27 free fermions in a polyomino of 14 squares

· · · A · ·
· · B C · ·
D E F G H I
J K L M · ·
· · N · · ·

A to N are unit squares. Spinless fermions fill the lowest 27 levels λₙ of the continuum −∇² in their union, which has hard walls. Bound each level and the total energy. What would spin change?

Bounds are rounded outwards (lower ones down, upper ones up). Gaps and percentages come from the printed bounds.

With area 14, the Li–Yau bound on the sum is 2π×27²/14 ≥ 327.1. Cutting the region into rectangles, and freeing each side that isn't entirely wall, lowers every level. A rectangle's levels are π² times the sum of (half-waves/length)² along x and y:

piece | size | hard on | levels/π²
AC | 1×2 | right, top | (1/2)² + (1/4)² = 5/16; (1/2)² + (3/4)² = 13/16; (1/2)² + (5/4)² = 29/16; (3/2)² + (1/4)² = 37/16; too high: (3/2)² + (3/4)² = 45/16
B | 1×1 | left, top | (1/2)² + (1/2)² = 1/2; (1/2)² + (3/2)² = 5/2; (3/2)² + (1/2)² = 5/2; too high: (3/2)² + (3/2)² = 9/2
DEJK | 2×2 | left, bottom, top | (1/4)² + (1/2)² = 5/16; (3/4)² + (1/2)² = 13/16; (1/4)² + 1 = 17/16; (3/4)² + 1 = 25/16; (5/4)² + (1/2)² = 29/16; (1/4)² + (3/2)² = 37/16; too high: (5/4)² + 1 = 41/16
FGLM | 2×2 | no side | 0 + 0 = 0; 0 + (1/2)² = 1/4; (1/2)² + 0 = 1/4; (1/2)² + (1/2)² = 1/2; 0 + 1 = 1; 1 + 0 = 1; (1/2)² + 1 = 5/4; 1 + (1/2)² = 5/4; 1 + 1 = 2; 0 + (3/2)² = 9/4; (3/2)² + 0 = 9/4; (1/2)² + (3/2)² = 5/2; (3/2)² + (1/2)² = 5/2; too high: 1 + (3/2)² = 13/4
HI | 2×1 | right, bottom, top | (1/4)² + 1 = 17/16; (3/4)² + 1 = 25/16; too high: (5/4)² + 1 = 41/16
N | 1×1 | left, right, bottom | 1 + (1/2)² = 5/4; too high: 1 + (3/2)² = 13/4

Hard partitions raise every level:

piece | size | levels/π²
A, N | 1×1 | 1 + 1 = 2; too high: 1 + 2² = 5
BCFGLM | 2×3 | (1/2)² + (1/3)² = 13/36; (1/2)² + (2/3)² = 25/36; 1 + (1/3)² = 10/9; (1/2)² + 1 = 5/4; 1 + (2/3)² = 13/9; 1 + 1 = 2; (1/2)² + (4/3)² = 73/36; (3/2)² + (1/3)² = 85/36; (3/2)² + (2/3)² = 97/36; 1 + (4/3)² = 25/9; (1/2)² + (5/3)² = 109/36; (3/2)² + 1 = 13/4; 1 + (5/3)² = 34/9; (3/2)² + (4/3)² = 145/36; too high: 2² + (1/3)² = 37/9
DEJK | 2×2 | (1/2)² + (1/2)² = 1/2; (1/2)² + 1 = 5/4; 1 + (1/2)² = 5/4; 1 + 1 = 2; (1/2)² + (3/2)² = 5/2; (3/2)² + (1/2)² = 5/2; 1 + (3/2)² = 13/4; (3/2)² + 1 = 13/4; too high: (1/2)² + 2² = 17/4
HI | 2×1 | (1/2)² + 1 = 5/4; 1 + 1 = 2; (3/2)² + 1 = 13/4; too high: (1/2)² + 2² = 17/4

Crouzeix–Raviart levels μₙ on triangles of diameter at most h give 1/λₙ ≤ 1/μₙ + (0.1893h)² (Liu). This proves λ₃₁ ≥ 37.2, which lets the Lehmann–Goerisch method turn 30 piecewise polynomial Ritz functions into lower bounds. Level by level, there are four lower bounds and two upper ones:

n | ≥ cut | ≥ enclosing 6×5 box | ≥ Liu | ≥ Lehmann | ≤ Ritz | ≤ partitioned
1 | 0 | 0.66 | 2.28 | 2.30209 | 2.30211 | 3.57
2 | 2.46 | 1.49 | 4.04 | 4.05539 | 4.05540 | 4.94
3 | 2.46 | 1.85 | 5.71 | 5.74662 | 5.74664 | 6.86
4 | 3.08 | 2.67 | 7.28 | 7.33297 | 7.33300 | 10.97
5 | 3.08 | 2.86 | 8.88 | 8.97157 | 8.97161 | 12.34
6 | 4.93 | 3.82 | 9.84 | 9.92096 | 9.92099 | 12.34
7 | 4.93 | 4.04 | 11.47 | 11.54294 | 11.54296 | 12.34
8 | 8.01 | 4.64 | 11.76 | 11.83374 | 11.83376 | 12.34
9 | 8.01 | 4.78 | 12.63 | 12.72454 | 12.72457 | 14.26
10 | 9.86 | 5.96 | 13.11 | 13.19079 | 13.19081 | 19.74
11 | 9.86 | 6.02 | 15.02 | 15.14229 | 15.14233 | 19.74
12 | 10.48 | 6.59 | 15.50 | 15.62387 | 15.62390 | 19.74
13 | 10.48 | 7.24 | 16.33 | 16.44797 | 16.44800 | 19.74
14 | 12.33 | 7.41 | 18.04 | 18.18803 | 18.18806 | 19.74
15 | 12.33 | 7.93 | 19.21 | 19.40664 | 19.40669 | 20.02
16 | 12.33 | 8.43 | 19.60 | 19.73920 | 19.73921 | 23.31
17 | 15.42 | 8.78 | 21.56 | 21.77959 | 21.77966 | 24.68
18 | 15.42 | 10.14 | 22.23 | 22.48670 | 22.48680 | 24.68
19 | 17.88 | 10.26 | 23.95 | 24.21874 | 24.21884 | 26.60
20 | 17.88 | 10.40 | 24.46 | 24.72966 | 24.72982 | 27.42
21 | 19.73 | 10.70 | 25.92 | 26.27027 | 26.27049 | 29.89
22 | 22.20 | 10.96 | 26.29 | 26.58367 | 26.58390 | 32.08
23 | 22.20 | 11.44 | 27.68 | 28.04464 | 28.04496 | 32.08
24 | 22.82 | 12.33 | 28.17 | 28.52891 | 28.52935 | 32.08
25 | 22.82 | 13.17 | 29.86 | 30.25483 | 30.25547 | 32.08
26 | 24.67 | 13.42 | 31.11 | 31.50260 | 31.50406 | 37.29
27 | 24.67 | 13.82 | 31.86 | 32.33213 | 32.33327 | 39.76

Below, bracketing sums the cut and partitioned columns, and the finer Liu row and the last row sum theirs. The other rows are separate runs. Rows with a polynomial degree use Lehmann–Goerisch and Ritz, on meshes that are plain or graded towards the re-entrant corners. Liu's totals are compared with the last upper bound.

method | size | total ≥ | total ≤ | gap/upper | time
bracketing | 6 and 5 pieces | 340 | 571 | 40% | –
Liu, h = 0.35 | 628 edges | 424.3 | – | 13% | 90 ms
Liu, h = 0.088 | 10576 edges | 483.7 | – | 1.1% | 1.6 s
degree 2 | 181 functions | no bound, as Ritz value 30 is 39.79 | 514.3 | – | 10 ms
degree 3 | 439 functions | 471 | 491 | 4.1% | 50 ms
degree 3, graded | 1051 functions | 479 | 490 | 2.2% | 0.1 s
degree 5, graded | 4771 functions | 488.9013 | 488.9067 | 0.0011% | 0.5 s

With spin ½, the 27 particles can share orbitals.

up, down | lower | upper | share of the polarized energy
26, 1 | 458.87 | 458.88 | 94%
25, 2 | 431.42 | 431.43 | 88%
24, 3 | 406.91 | 406.92 | 83%
23, 4 | 385.71 | 385.73 | 79%
22, 5 | 366.64 | 366.65 | 75%
21, 6 | 349.98 | 349.99 | 72%
20, 7 | 335.25 | 335.26 | 69%
19, 8 | 322.36 | 322.37 | 66%
18, 9 | 310.86 | 310.87 | 64%
17, 10 | 301.57 | 301.58 | 62%
16, 11 | 294.93 | 294.94 | 60%
15, 12 | 290.81 | 290.82 | 59%
14, 13 | 287.85 | 287.87 | 59%